How many s, p, d, f and g electrons does Po²⁸⁺ have?

The polonium ion Po²⁸⁺ has 56 electrons and a fixed nucleus, with H = Σᵢ(−½∇ᵢ² − 84/rᵢ) + W (continuum, nonrelativistic, atomic units), where W sums 1/rᵢⱼ over 1540 pairs. Let n count the electrons with orbital angular momentum l. Bound ⟨n⟩ in an exact ground state, of energy E.

Bounds are rounded outwards (lower ones down, upper ones up). The gap and percentages come from the printed numbers.

The Hartree–Fock determinant [Kr] 4d¹⁰ 4f¹⁰ ⁵I gives E ≤ −20318. So for any number t, a lower bound L on H + tn gives, in the ground state, t⟨n⟩ ≥ L − E ≥ L + 20318. Smearing the 56 electrons to Gaussians of width s lowers their repulsion, and their difference from a screening charge (charges q shaped like exp(−r²/a²)) has a positive Coulomb energy. Dropping that square gives Onsager's inequality W ≥ Σᵢu(rᵢ) − D, with u(r) = maxₛ[Σq erf(r/√(a² + s²))/r − 1/(√(2π)s)] and D = ΣΣqq′/√(π(a² + a′²)). That leaves independent electrons, whose lowest levels we add up. At t = 0, (q, a) = (1.7, 0.017), (5.5, 0.049), (15.6, 0.12), (33.1, 0.33) gives D ≤ 6112.11 (the unrounded sum of self-energies near 67.8, 246, 809, 1325 and cross terms near 203, 247, 192, 747, 616, 1659). At a few radii, with one term for each Gaussian and the smeared electron's self-energy last, adding the terms as rounded:

r | best s | u(r) | screened charge 84 − ru
0.01 | 0.012 | 86 + 121 + 146 + 113 − 33 = 433 | 79.7
0.02 | 0.015 | 67 + 115 + 144 + 113 − 27 = 412 | 75.8
0.05 | 0.024 | 33.4 + 88.6 + 136.2 + 112.0 − 16.6 = 353.6 | 66.3
0.1 | 0.037 | 17.0 + 53.8 + 115.4 + 109.2 − 10.8 = 284.6 | 55.5
0.2 | 0.064 | 8.5 + 27.5 + 75.1 + 99.3 − 6.2 = 204.2 | 43.2
0.5 | 0.15 | 3.40 + 11.00 + 31.19 + 62.82 − 2.66 = 105.75 | 31.1
1 | 0.39 | 1.70 + 5.50 + 15.59 + 32.91 − 1.02 = 54.68 | 29.3

Lower bounds on the filled levels of −½∇² − 84/r + u are 1s² −3111.80, 2s² −559.14, 2p⁶ −541.89, 3s² −161.02, 3p⁶ −152.45, 3d¹⁰ −136.01, 4s² −60.30, 4p⁶ −56.39, 4d¹⁰ −49.04, 4f¹⁰ −39.14, so E ≥ −14530.80 − 6112.11 ≥ −20643. That gap, 325 or 1.6% of the upper bound's size, gets divided by t, so t can't be small, while a large t distorts the atom.

The term tn shifts every level of one l by t, so t > 0 bounds the count from below and t < 0 from above. Each time the screening is refitted and the levels are refilled. An l that the determinant leaves empty is only lowered. The table has the best t tried from a round series, and, if that gives information, a smaller and a larger one.

l | t | L | count
s | 200 | −19556 | ≥ 3.8
s | 500 | −18356 | ≥ 3.9
s | 1000 | −17273 | ≥ 3.0
s | −20 | −20826 | ≤ 25.4
s | −50 | −21257 | ≤ 18.8
s | −100 | −22532 | ≤ 22.2
p | 70 | −19682 | ≥ 9.0
p | 150 | −18822 | ≥ 9.9
p | 300 | −17922 | ≥ 7.9
p | −20 | −21054 | ≤ 36.8
p | −50 | −21892 | ≤ 31.5
p | −100 | −23819 | ≤ 35.1
d | 50 | −19980 | ≥ 6.7
d | 100 | −19480 | ≥ 8.3
d | 200 | −19182 | ≥ 5.6
d | −20 | −21084 | ≤ 38.3
d | −50 | −21994 | ≤ 33.6
d | −100 | −23881 | ≤ 35.7
f | 5000 | −20513 | ≥ −0.1 (no information)
f | −15 | −20813 | ≤ 33.0
f | −30 | −21032 | ≤ 23.8
f | −70 | −22075 | ≤ 25.1
g | −15 | −20643 | ≤ 21.7
g | −30 | −20705 | ≤ 12.9
g | −70 | −21497 | ≤ 16.9

With the s levels lowered by 50, (q, a) = (3.9, 0.026), (16.4, 0.096), (26.4, 0.3), (8.6, 1.4) gives D ≤ 5280.81 and, per electron, the lower bounds 1s² −3181.30, 2s² −627.68, 2p⁶ −560.22, 3s² −228.88, 3p⁶ −170.37, 3d¹⁰ −154.16, 4s² −123.33, 5s² −87.95, 6s² −72.68, 4p⁶ −69.45, 7s² −64.92, 4d¹⁰ −62.32, 8s² −60.55, 9s² −57.87, so H + tn ≥ −15975.36 − 5280.81 ≥ −21257. Compared with t = 0, the filling has 2 more in 5s, 2 more in 6s, 2 more in 7s, 2 more in 8s and 2 more in 9s, with 10 fewer in 4f. Hence the s count is ≤ (−21257 + 20318)/(−50) ≤ 18.8.

With the d levels raised by 100, (q, a) = (2.2, 0.019), (7.2, 0.058), (21.7, 0.16), (24.5, 0.41) gives D ≤ 5871.40 and, per electron, the lower bounds 1s² −3118.30, 2s² −565.49, 2p⁶ −548.42, 3s² −165.51, 3p⁶ −157.04, 4s² −63.66, 4p⁶ −59.77, 4f¹⁴ −42.59, 3d¹⁰ −40.94, 5s² −31.99, 5p⁴ −30.23, so H + tn ≥ −13607.86 − 5871.40 ≥ −19480. Compared with t = 0, the filling has 4 more in 4f, 2 more in 5s and 4 more in 5p, with 10 fewer in 4d. Hence the d count is ≥ (−19480 + 20318)/100 ≥ 8.3.

With the f levels lowered by 30, (q, a) = (2.4, 0.02), (7.5, 0.061), (23.6, 0.17), (22.1, 0.44) gives D ≤ 5832.79 and, per electron, the lower bounds 1s² −3120.19, 2s² −566.60, 2p⁶ −549.62, 3s² −166.12, 3p⁶ −157.66, 3d¹⁰ −141.61, 4f¹⁴ −73.13, 4s² −64.25, 4p⁶ −60.35, 5f⁶ −53.19, so H + tn ≥ −15199.16 − 5832.79 ≥ −21032. Compared with t = 0, the filling has 4 more in 4f and 6 more in 5f, with 10 fewer in 4d. Hence the f count is ≤ (−21032 + 20318)/(−30) ≤ 23.8.

Taking the best rows, and that each count lies between 0 and 56:

l | determinant | certified
s | 2 + 2 + 2 + 2 | 3.9 to 18.8
p | 6 + 6 + 6 | 9.9 to 31.5
d | 10 + 10 | 8.3 to 33.6
f | 10 | 0.0 to 23.8
g | 0 | 0.0 to 12.9

The lower bounds account for 22.1 of the 56 electrons, or 39%. The table shows a positive mean count for s, p and d, and leaves that open for f and g.